BC¹⁰⁺ at a bond length of 0.15: from a local energy fitted at a few configurations to a proof

An electron moves around two fixed nuclei on the z axis: A, of charge 6, at z = −0.075, and B, of charge 5, at z = 0.075. Its distances are a from A and b from B. E is the ground-state energy. In atomic units, without the constant Coulomb energy between A and B,
  H = −∇²/2 + V, with V = −6/a − 5/b.
A large variational calculation gives E ≈ −46.7287 (computed), and the continuum starts at 0. The task is to prove a lower bound without a basis set.

Use the prolate spheroidal coordinates λ = 20(a + b)/3 and μ = 20(a − b)/3, and let p = λ² − μ², so that λ ≥ 1, −1 ≤ μ ≤ 1 and V = 40μ/(3p) − 440λ/(3p). The lowest state is unique and has no nodes, so it is a function of λ and μ. With Δ = ∇²,
  |∇λ|² = 1600(λ² − 1)/(9p), |∇μ|² = 1600(1 − μ²)/(9p), ∇λ·∇μ = 0, Δλ = 3200λ/(9p), Δμ = −3200μ/(9p).

The local energy of φ = exp(−S) is
  W = Hφ/φ = V + ΔS/2 − |∇S|²/2.
For any state ψ of this form, integration by parts gives ⟨ψ|H − W|ψ⟩ = ∫|∇ψ − ψ∇φ/φ|²/2 ≥ 0, so E ≥ inf W (Barta's inequality). Here S must be finite inside the region. It may have cusps, but no kink across a surface, which would add a delta function to W. It is easy to choose the coefficients that maximize the lowest W on a sample of configurations, but that proves nothing, since the optimum tends to push W down wherever it is not sampled. So minimize W numerically to find a counterexample, a simple configuration where W is lower, add it to the sample, and optimize again. The coefficients are rounded one at a time, optimizing the rest again. Rounding can lower W a little. The final bound is a round number just below inf W, and its gap to E comes from the printed numbers. Where W can diverge, the constraint is that its leading coefficient is not negative. Limits are for ε → 0⁺.

Take S = αλ + βμ + γμ²/(10 + λ) + δλ/(3 + λ) + ηλμ², for which
  ∂S/∂λ = α + ημ² − γμ²/(10 + λ)² + δ/(3 + λ) − δλ/(3 + λ)²,
  ∂S/∂μ = β + 2ηλμ + 2γμ/(10 + λ),
  ΔS = 3200ηλ(1 − μ²)/(9p) + 3200αλ/(9p) − 3200βμ/(9p) − 3200ηλμ²/(9p) + 3200γ(1 − μ²)/(9p(10 + λ)) − 6400γμ²/(9p(10 + λ)) − 3200γλμ²/(9p(10 + λ)²) + 3200γμ²(λ² − 1)/(9p(10 + λ)³) + 3200δλ/(9p(3 + λ)) − 3200δ(λ² − 1)/(9p(3 + λ)²) − 3200δλ²/(9p(3 + λ)²) + 3200δλ(λ² − 1)/(9p(3 + λ)³).
The last three terms of S were picked by scanning about 30 simple ones, with constants sized from the variational wave function. That scan already optimized S over all configurations, and proved E ≥ −46.98 with
  S = 0.719λ + 0.084μ − 0.93μ²/(10 + λ) − 0.32λ/(3 + λ) − 0.006λμ².
Here the coefficients are found again from a sample, and the known optimum's gap to E sets how finely to round, and when to stop.

Begin with a sample of typical configurations, drawn at random from the variational wave function and moved to the nearest points of a coarse grid:
  λ = 3, μ = 0.5 (0.19 from B): W ≈ −49.52 + 60.95α − 10.16β + 0.319γ + 2.822δ + 30.48η − (9.015α − 0.01334γ + 0.7512δ + 2.254η)² − (2.76β + 0.2123γ + 8.281η)²
  λ = 1, μ = 0 (between A and B, in the midplane): W = −800β²/9 + 1600α/9 + 1600γ/99 + 100δ/3 + 1600η/9 − 440/3
  λ = 3, μ = 0 (in the midplane): W ≈ −48.89 + 59.26α + 1.519γ + 2.743δ + 59.26η − (8.889α + 0.7407δ)² − (3.143β)²
  λ = 2, μ = 1 (on the axis, 0.075 from B): W ≈ −93.33 + 118.5α − 59.26β − 10.6γ + 9.956δ − 118.5η − (9.428α − 0.06547γ + 1.131δ + 9.428η)²
  λ = 1, μ = −0.5 (between A and B, 0.038 from A): W ≈ −204.44 + 237.04α + 118.52β + 4.8975γ + 44.444δ + 118.52η − (9.4281β − 0.8571γ − 9.4281η)²
  λ = 1.4, μ = −0.5 (0.068 from A): W ≈ −123.98 + 145.55α + 51.982β + 2.0168γ + 19.039δ + 72.775η − (7.0642α − 0.013589γ + 1.0947δ + 1.766η)² − (6.2439β − 0.54771γ − 8.7415η)²

Round 1. The best coefficients for the sample are about η = −0.0058, δ = −0.37, γ = −0.87, β = 0.075 and α = 0.7272, and the lowest W in it is then −46.85.
A counterexample is λ = 10, μ = 0 (in the midplane), where
  W = −88α² − 528αδ/169 − 8β²/9 − 792δ²/28561 + 160α/9 + 4γ/45 + 496δ/6591 + 160η/9 − 44/3.
With these coefficients that is −47.65. Add it to the sample.

Round 2. The best coefficients for the sample are about η = −0.0064, δ = −0.327, γ = −0.95, β = 0.0885 and α = 0.7192, and the lowest W in it is then −46.90.
A counterexample is λ = 1.3, μ = −0.2 (0.083 from A), where
  W ≈ −117.17 + 140.07α + 21.549β + 8.3489γ + 19.921δ + 128.86η − (6.0969α − 0.0019099γ + 0.98921δ + 0.24387η)² − (7.1915β − 0.25457γ − 3.7396η)².
With these coefficients that is −47.11. Add it to the sample.

Round 3. The best coefficients for the sample are about η = −0.0061, δ = −0.32, γ = −0.937, β = 0.0849 and α = 0.7192, and the lowest W in it is then −46.91.
A counterexample is λ = 6, μ = 0 (in the midplane), where
  W ≈ −24.444 + 29.63α + 0.30864γ + 0.38612δ + 29.63η − (9.2962α + 0.3443δ)² − (1.5713β)².
With these coefficients that is −46.99. Add it to the sample.

Round 4. The best coefficients for the sample are about η = −0.006, δ = −0.308, γ = −0.943, β = 0.0848 and α = 0.718, and the lowest W in it is then −46.92.
A counterexample is λ = 1.7, μ = −0.4 (0.098 from A), where
  W ≈ −93.28 + 110.7α + 26.05β + 2.777γ + 11.48δ + 75.28η − (7.845α − 0.009169γ + 1.065δ + 1.255η)² − (5.23β − 0.3576γ − 7.112η)².
With these coefficients that is −47.02. Add it to the sample.

Round 5. The best coefficients for the sample are about η = −0.013, δ = −0.336, γ = −0.806, β = 0.093 and α = 0.7176, and the lowest W in it is then −46.95.
A counterexample is λ = 1, μ = 1 − ε (at B), where
  εW → 800α/9 − 800β/9 − 18400γ/1089 + 50δ/3 − 800η/9 − 200/3.
With these coefficients that is −2.0, so W → −∞. Add it to the sample.

Round 6. The best coefficients for the sample are about η = −0.0074, δ = −0.33, γ = −0.907, β = 0.0867 and α = 0.7189, and the lowest W in it is then −46.95.
A counterexample is λ = 1.1, μ = 1 (on the axis, 0.0075 from B), where
  W ≈ −704.762 + 931.217α − 846.561β − 159.961γ + 158.451δ − 931.217η − (9.42809α − 0.0765205γ + 1.68259δ + 9.42809η)².
With these coefficients that is −47.74. Add it to the sample.

Round 7. The best coefficients for the sample are about η = −0.0072, δ = −0.33, γ = −0.911, β = 0.0863 and α = 0.719, and the lowest W in it is then −46.95.
A counterexample is λ = 1.2, μ = 1 (on the axis, 0.015 from B), where
  W ≈ −369.7 + 484.85α − 404.04β − 75.889γ + 75.259δ − 484.85η − (9.4281α − 0.07516γ + 1.6034δ + 9.4281η)².
With these coefficients that is −47.24. Add it to the sample.

Round 8. The best coefficients for the sample are about η = −0.0069, δ = −0.33, γ = −0.916, β = 0.086 and α = 0.7191, and the lowest W in it is then −46.95.
A counterexample is λ = 1.4, μ = 0.9 (0.038 from B), where
  W ≈ −168.1 + 216.4α − 139.1β − 20.66γ + 28.31δ − 134.2η − (8.614α − 0.05369γ + 1.335δ + 6.977η)² − (3.832β + 0.6051γ + 9.657η)².
With these coefficients that is −47.15. Add it to the sample.

Round 9. The best coefficients for the sample are about η = −0.0063, δ = −0.329, γ = −0.927, β = 0.0854 and α = 0.7192, and the lowest W in it is then −46.95.
A counterexample is λ = 1.3, μ = −0.4 (0.068 from A), where
  W ≈ −128.1 + 151.05α + 46.478β + 5.1666γ + 21.483δ + 102.72η − (6.3314α − 0.0079335γ + 1.0273δ + 1.013η)² − (6.9858β − 0.49457γ − 7.2653η)².
With these coefficients that is −46.99. Add it to the sample.

Round 10. The best coefficients for the sample are about η = −0.0066, δ = −0.324, γ = −0.91, β = 0.0836 and α = 0.719, and the lowest W in it is then −46.96.
A counterexample is λ = 1.6, μ = 0.9 (0.053 from B), where
  W ≈ −127.24 + 162.54α − 91.429β − 13.419γ + 18.16δ − 100.77η − (8.9016α − 0.053584γ + 1.262δ + 7.2103η)² − (3.1066β + 0.48205γ + 8.9469η)².
With these coefficients that is −46.99. Add it to the sample.

Round 11. The best coefficients for the sample are about η = −0.0063, δ = −0.324, γ = −0.92, β = 0.084 and α = 0.719, and the lowest W in it is then −46.95.
No configuration is much lower now. With S = 0.719λ + 0.084μ − 0.92μ²/(10 + λ) − 0.324λ/(3 + λ) − 0.0063λμ², the inequality W ≥ −46.98, with its denominators cleared, was verified rigorously for all configurations by Bernstein subdivision. That proves E ≥ −46.98, which leaves a gap of 0.25 to the computed E. This bound is the same as the one that the scan had already proved. Without rounding, the lowest W in the sample could reach −46.95 (computed). So no coefficients can give more than about that, and the rest of the gap needs more terms.